Second-order bounds on the C5–C6 π bond order in tetracene

Tetracene, C₁₈H₁₂, has the SMILES c1ccc2cc3cc4ccccc4cc3cc2c1, whose order numbers its heavy atoms. It is held planar, with these (y, z) in Å and their images under y → −y and z → −z: C1 (−0.72, −4.89), C3 (1.41, −3.71), C4 (0.73, −2.45), C5 (1.41, −1.24), C6 (0.73, 0). Hydrogens lie on the outer bisectors, with C–H = 1.09 Å. Ĥ is the Coulomb Hamiltonian of 6 of its 18 valence π electrons (114 electrons in all are frozen) in 11 orbitals: π₇² π₈² π₉² of Hartree–Fock (RHF) in 6-31G, and the lowest 8 of the 9 virtual π combinations closest to the STO-3G space. Its rounded integrals define a finite-basis problem, not the continuum one. Energies are in Eh, with totals counted from E(RHF) = −688.392 Eh. The Fock levels are π₇ −0.313, π₈ −0.302 (14% each on C15 and C6), π₉ −0.233, π₁₀ 0.103, π₁₁ 0.186 (14% each on C15 and C6), π₁₂ 0.198, π₁₃ 0.278, π₁₄ 0.286, π₁₅ 0.327, π₁₆ 0.387 (12% each on C15 and C6) and π₁₇ 0.473. Percentages are uncertified weights of orbitals on atoms and, below, of vectors in excitations i → a of the RHF determinant (only the largest are listed).

ψ is the lowest of 2325 ¹Ag states (in D₂h), and A is the C5–C6 π bond order, ½(u†v + v†u) summed over spin, for their atomic p_x orbitals u and v, averaged over its D₂h images. Operators are projected on these states. Atomic orbitals are the valence STO-3G functions, projected on all valence π orbitals, inactive ones included, and Löwdin-orthogonalized. Enclose ⟨A⟩ in ψ with a width quadratic in the error of the trial states φ: configuration interaction truncated by excitation rank. A sharp floor under the second level may be used. Bounds are rounded outwards. Widths are taken from the printed bounds; other table entries, intermediate steps and diagnostics use unrounded values.

As exceptions, shares of the width and ratios quoted in the text come from the printed numbers. The bound s on the sine of φ's angle to ψ is rounded up.

The one-electron matrix of A has the rounded eigenvalues −0.1736, −0.0759, 0 (×7), 0.0309, 0.0724, and the frozen electrons add 0.4664. Filling the unrounded ones from either end with 3 pairs gives A₋ = −0.033 ≤ A ≤ A₊ = 0.673. The second ¹Ag level (33% π₉² → π₁₀²), rounded down, is β = 0.253. A verified Cholesky factorization of Ĥ − β plus a rank-one term proves that only ψ lies below it (this step needs the whole matrix, and is not timed below). Let E and a be the means in φ, r = (Ĥ − E)φ, σ = ‖r‖ and f = (A − a)φ. By Temple and Eckart, the sine of φ's angle to ψ is at most s = σ/√(σ² + (β − E)²).

For x ⊥ φ, subtracting [Ĥ, |x⟩⟨φ| − |φ⟩⟨x|] from A leaves ⟨A⟩ unchanged since ψ is an eigenstate (the hypervirial theorem). In φ, the mean becomes a′ = a − 2⟨r, x⟩ and the spread ρ = ‖f − Kx‖, where K is Ĥ − E projected off φ. Splitting ψ along and across φ then puts ⟨A⟩ between a′ ∓ 2sρ + s²(A∓ − a′ ∓ 2σ‖x‖), and solving Kx ≈ f removes the term linear in s.

CISDTQ has E = −0.0398 and σ = 0.007130, so s = 0.007130/√(0.007130² + 0.2928²) ≈ 0.0244. It has a = 0.563235, ‖f‖ = 0.1239 and ⟨r, f⟩ = 3.08×10⁻⁷. On f, K has mean 0.42233 and root mean square 0.45010, so the best multiple is x = (0.42233/0.45010²) f = 2.08 f, with ρ = 0.1239×√(1 − (0.42233/0.45010)²) ≈ 0.0428. With x minimizing ρ among m vectors f, Kf, …:
m | ms | ρ | ‖x‖ | a′ | 2sρ | lower | upper
0 | – | 0.124 | 0 | 0.563235 | 0.00603 | 0.556 | 0.570
1 | 14 | 0.0428 | 0.258 | 0.563234 | 0.00209 | 0.5607 | 0.5654
2 | 22 | 0.0179 | 0.310 | 0.563195 | 0.000872 | 0.5619 | 0.5642
4 | 34 | 0.00632 | 0.327 | 0.563231 | 0.000308 | 0.5625 | 0.5637
8 | 49 | 0.000523 | 0.331 | 0.563227 | 2.54×10⁻⁵ | 0.56284 | 0.56333
16 | 70 | 5.30×10⁻⁶ | 0.331 | 0.563227 | 2.58×10⁻⁷ | 0.56287 | 0.56330

At m = 8 the bounds are 0.563227 − 2.54×10⁻⁵ − 0.000592×(0.5962 + 0.0047) and 0.563227 + 2.54×10⁻⁵ + 0.000592×(0.1098 + 0.0047). The two terms in ρ are then 10% of the width, against 86% at m = 0. The last x is 31% π₈ → π₁₅, 29% π₇ → π₁₁ and 29% π₈ → π₁₂, and its largest contributions to a′ − a are −3.4×10⁻⁶ (π₇² π₈ π₉² → π₁₀² π₁₂² π₁₅), 2.0×10⁻⁶ (π₇ π₈² π₉² → π₁₀² π₁₁ π₁₂²) and 1.2×10⁻⁶ (π₇ π₈² π₉² → π₁₀² π₁₁ π₁₂ π₁₅).

Diagonalization gives 0.563224, from which these errors are counted. Each row uses the first m within 15% of its best width, and the last column divides its width by 0.00189, the distance from RHF's 0.56511 to the uncertified true 0.56322 (A₋ or A₊ marks a bound no better than that):
φ | dimension | σ | s | error of a | of the last a′ | width at m = 0 | m used | lower | upper | relative width
RHF | 1 | 0.178 | 0.576 | 0.0019 | 0.0040 | 0.45 | 4 | 0.31 | 0.66 | 190
CISD | 91 | 0.0515 | 0.175 | 0.00019 | 0.00017 | 0.11 | 8 | 0.543 | 0.568 | 13
CISDT | 441 | 0.0392 | 0.134 | 0.00018 | 0.00011 | 0.080 | 8 | 0.552 | 0.566 | 7.4
CISDTQ | 1257 | 0.00713 | 0.0244 | 1.1×10⁻⁵ | 2.7×10⁻⁶ | 0.014 | 8 | 0.56284 | 0.56333 | 0.26
CISDTQ5 | 2013 | 0.00341 | 0.0117 | 1.9×10⁻⁶ | 5.6×10⁻⁷ | 0.0060 | 16 | 0.563143 | 0.563240 | 0.051

From CISD to CISDTQ5, s falls 15-fold, the plain width 18-fold and the corrected one 260-fold. The RHF value, 0.5651061, is first excluded by CISDTQ, and CISDTQ5 proves that correlation in this space lowers ⟨A⟩ by 0.001866 to 0.001964. Of the uncertified shift, −0.00189, changes of occupation (chiefly π₇ −0.028, π₈ −0.032, π₉ −0.054, π₁₀ +0.045 and π₁₁ +0.024) supply −0.00312. The other 0.00123 is off-diagonal, A_pq times the density matrix, with its largest terms from π₈–π₁₂ (2×0.0402×0.0152 ≈ 0.0012), π₇–π₁₁ (2×0.0399×0.0116 ≈ 0.00093) and π₁₂–π₁₅ (2×0.0697×(−0.00289) ≈ −0.00040).